The ground-state spin of spins 1 on a sawtooth ring of 4 triangles

All 8 sites have spin s = 1. H = Σ J Sᵢ·Sⱼ over 12 bonds:
J = 1 on 1–2, 1–3, 1–7, 1–8, 2–3, 3–4, 3–5, 4–5, 5–6, 5–7, 6–7, 7–8
Without diagonalizing, which total spin from 0 to 8 has the least energy E(S)? M is the total Sᶻ.

Bounds are rounded outwards (lower ones down, upper ones up). Differences and the percentage come from the printed bounds.

Lieb–Mattis fails on the loop 1–2–3–1, with its 3 antiferromagnetic bonds. A best collinear state turns 3, 7 down and frustrates 1–2, 1–8, 4–5, 5–6, for an energy −12 + 2×4 = −4 and |M| = 4. Others tie with it at |M| = 0 and 2.

S(A) sums the spins on the sites A, and a ⊗ b → c gives the sizes of two spins and of their sum. In a coupled state Sᵢ acts as gᵢS(A) (projection theorem), with g = 1 at first. Joining A to B adds the energy K times the product S(A)·S(B), where K = Σ J gᵢgⱼ over the bonds between them:
  Align S(4,6) to 2: g = 1/2.
  S₂ with S₃, 1 ⊗ 1 → 1: product (2 − 2 − 2)/2 = −1, K = 1, energy −1; g scales by 1/2 and 1/2.
  S(4,6) with S₅, 2 ⊗ 1 → 1: product (2 − 6 − 2)/2 = −3, K = 2×1×(1/2) = 1, energy −3; g scales by (6 − 3)/2 = 3/2 and −1/2.
  S₇ with S₈, 1 ⊗ 1 → 1: product (2 − 2 − 2)/2 = −1, K = 1, energy −1; g scales by 1/2 and 1/2.
  S(2,3) with S(7,8), 1 ⊗ 1 → 2: product (6 − 2 − 2)/2 = 1, K = 0, energy 0; g scales by 1/2 and 1/2.
  S₁ with S(2,3,7,8), 1 ⊗ 2 → 1: product (2 − 2 − 6)/2 = −3, K = 4×1×(1/4) = 1, energy −3; g scales by (2 − 3)/2 = −1/2 and 3/2.
  S(1,2,3,7,8) with S(4,5,6), 1 ⊗ 1 → 0: product (0 − 2 − 2)/2 = −2, K = 2×1×(3/8)×(3/4) + 2×1×(−1/2)×(3/8) = 0.1875, energy −0.375.
So min E ≤ −2×1 − 2×3 − 0.375 = −8.375, with S = 0. A matrix-product state certifies E(0) ≤ −9.3857. Any sector with a lower bound above that is out.

Split H − 2M into solvable pieces, whose minima add up to a lower bound. M′ is a piece's own M:
  0.5 S(1,2,3)² − M′ is least at spin 0: 0.5×0 − 1×0 = 0; likewise S(1,7,8)², S(3,4,5)² and S(5,6,7)²
The pieces' fields total 2×1 = 2 on 1, 3, 5, 7; 1 on 2, 4, 6, 8. The field missing on single spins costs at most 4×1×1 = 4. Subtract the squares' s(s+1) terms, 12. The sum is −4 − 12 = −16, so at M = S, E(S) ≥ −16 + 2S. That reaches −9.3857 at S ≈ 3.31, and excludes S ≥ 4.

A moment bound minimizes ⟨H⟩ requiring only ⟨O†O⟩ ≥ 0 for spin polynomials O of a given degree (at degree 3, scalars and vectors on connected sites), and that S² acts as S(S+1) in the moments used. Optimality adds two facts about a sector's lowest state: ⟨[H, Sᵢ·Sⱼ×Sₖ]⟩ = 0, and ⟨[O, [H, O]]⟩ ≥ 0 for O = Σ c Sᵢ·Sⱼ. Certified bounds on E(S) (costs are for S = 0), with a dash where one wasn't run:
S | multiplets | degree 1 (6 moments, <0.1 s) ≥ | degree 2 (71, <0.1 s) ≥ | + optimality (71, <0.1 s) ≥ | + degree 3 (286, 0.3 s) ≥ | trial ≤
0 | 91 | −12.0001 | −9.7761 | −9.7161 | −9.4495 | −9.3857
1 | 232 | −12.0001 | −9.8512 | −9.7831 | −9.4088 | −9.0387
2 | 280 | −12.0001 | −9.4669 | −9.3886 | −9.0983 | −8.9834
3 | 238 | −11.7980 | −8.4317 | – | – | –
The spins not listed are already excluded.

Degree 1 removes none; degree 2 removes S = 3; optimality removes none; degree 3 removes S = 2. E(0) is enclosed to 0.0638 (0.68% of 9.3857). The bounds don't decide between S = 0 and 1. The trial energy for S = 1 is 0.347 above that for 0, and E(1) is enclosed to 0.3701.

Uncertified, symmetrized ⟨Sᵢ·Sⱼ⟩ at S = 0 in the last relaxation (trial state in brackets), for one bond of each symmetry class: −1.06 (−1.09) on 1–2, −0.24 (−0.17) on 1–3.